Levels of the one-dimensional well e^(−x²), from integrals of the potential

On the whole line, H = −d²/dx² − g v(x), with v = e^(−x²). Write its levels as −κ², with κ₁ > κ₂ > …. Bound κ₁ for g = 0.3, 1, 2.6, 5, 8 and 25, using only integrals of v and its derivatives. Relative errors are in brackets.

Bounds are rounded outwards (lower ones down, upper ones up). Percentages come from the printed numbers.

The Faddeev–Zakharov trace identities say that Σκ = I₁ + m₀, Σκ³ = I₃ − 3m₂, Σκ⁵ = I₅ + 5m₄ and Σκ⁷ = I₇ − 7m₆. The I are the Korteweg–de Vries integrals below, and mₙ = −∫₀^∞ kⁿ ln|t(k)| dk/π, where t is the transmission amplitude. Since |t| ≤ 1, the mₙ are moments of a positive measure, and dropping them gives bounds that alternate in direction.

Here v′ = −2x e^(−x²) and v″ = (4x² − 2)e^(−x²). Over the whole line, and enclosed in interval arithmetic,
∫v = √π ≈ 1.77245385
∫v² = √2 √π/2 ≈ 1.25331414
∫v³ = √3 √π/3 ≈ 1.02332671
∫v⁴ = √π/2 ≈ 0.886226925
∫v′² = √2 √π/2 ≈ 1.253314137
∫vv′² = 2√3 √π/9 ≈ 0.682217805
∫v″² = 3√2 √π/2 ≈ 3.75994241

I₁ = (1/4)∫gv ≈ 0.443113463g
I₃ = (3/16)∫g²v² ≈ 0.234996401g²
I₅ = (5/32)∫(g³v³ − g²v′²/2) ≈ 0.159894798g³ − 0.0979151670g²
I₇ = (35/256)∫(g⁴v⁴ − 2g³vv′² + g²v″²/5) ≈ 0.121163837g⁴ − 0.186543931g³ + 0.102810925g²

For g ≤ 2.6 there is exactly one level: I₁ > 0 requires one, a wall at x = 0 removes at most one, and a validated node count finds none on either side of it. So κ₁ lies above I₁ and I₅^(1/5) (if I₅ > 0), and below I₃^(1/3) and I₇^(1/7). Cauchy–Schwarz does better: m₂² ≤ m₀m₄ raises the lower bound, and m₄² ≤ m₂m₆ lowers the upper one. Errors are measured from the middle of the node count's interval.
- g = 0.3: the four integrals are about 0.132934, 0.0211497, −0.00449521 and 0.00519772. So κ₁ is above 0.132 (41%), and below 0.277 (23%) and 0.472 (110%). Cauchy–Schwarz leaves 0.165 (27%) to 0.253 (12%), and node counting gives 0.2249 < κ₁ < 0.2250.
- g = 1: the four integrals are about 0.443113, 0.234996, 0.0619796 and 0.0374308. So κ₁ is above 0.443 (26%) and 0.573 (3.7%), and below 0.618 (3.9%) and 0.626 (5.2%). Cauchy–Schwarz leaves 0.583 (2.0%) to 0.5992 (0.71%), and node counting gives 0.59497 < κ₁ < 0.59498.
- g = 2.6: the four integrals are about 1.1520950, 1.5885757, 2.1484044 and 2.9532023. So κ₁ is above 1.152 (1.2%) and 1.16526 (0.070%), and below 1.16682 (0.063%) and 1.1674 (0.11%). Cauchy–Schwarz leaves 1.16541 (0.058%) to 1.166146 (0.0055%), and node counting gives 1.166081 < κ₁ < 1.166082.

With any number of levels, κ₁³ ≤ I₃, κ₁⁷ ≤ I₇ and κ₁² ≥ I₅/I₃. If κ₁³ has to exceed I₃/2, then κ₁⁵ + (I₃ − κ₁³)^(5/3) ≥ I₅ is stronger.
- g = 5: the four integrals are about 2.21557, 5.87491, 17.5390 and 54.9797. So κ₁ is below 1.805 (1.9%) and 1.77256 (0.026%), and above 1.727 (2.5%) and 1.7702 (0.11%). As I₁ exceeds the best upper bound, there are at least two levels. Node counting gives 1.772098 < κ₁ < 1.772099, and numerically κ ≈ 1.772 and 0.6373, whose cubes make up 99% of I₃.
- g = 8: the four integrals are about 3.54491, 15.0398, 75.5996 and 407.356. So κ₁ is below 2.47 (4.9%) and 2.3597 (0.17%), and above 2.24 (4.9%) and 2.35540 (0.0097%). As I₁ exceeds the best upper bound, there are at least two levels. Node counting gives 2.355629 < κ₁ < 2.355630, and numerically κ ≈ 2.3556 and 1.2521, whose cubes make up 99.96% of I₃.
- g = 25: the four integrals are about 11.0778, 146.873, 2437.16 and 44479.1. So κ₁ is below 5.28 (17%) and 4.614 (2.2%), and above 4.07 (9.8%). As I₁ exceeds twice the best upper bound, there are at least three levels. Node counting gives 4.5141 < κ₁ < 4.5142, and numerically κ ≈ 4.5141, 3.4591, 2.3153 and 1.0065, whose cubes make up 99.95% of I₃.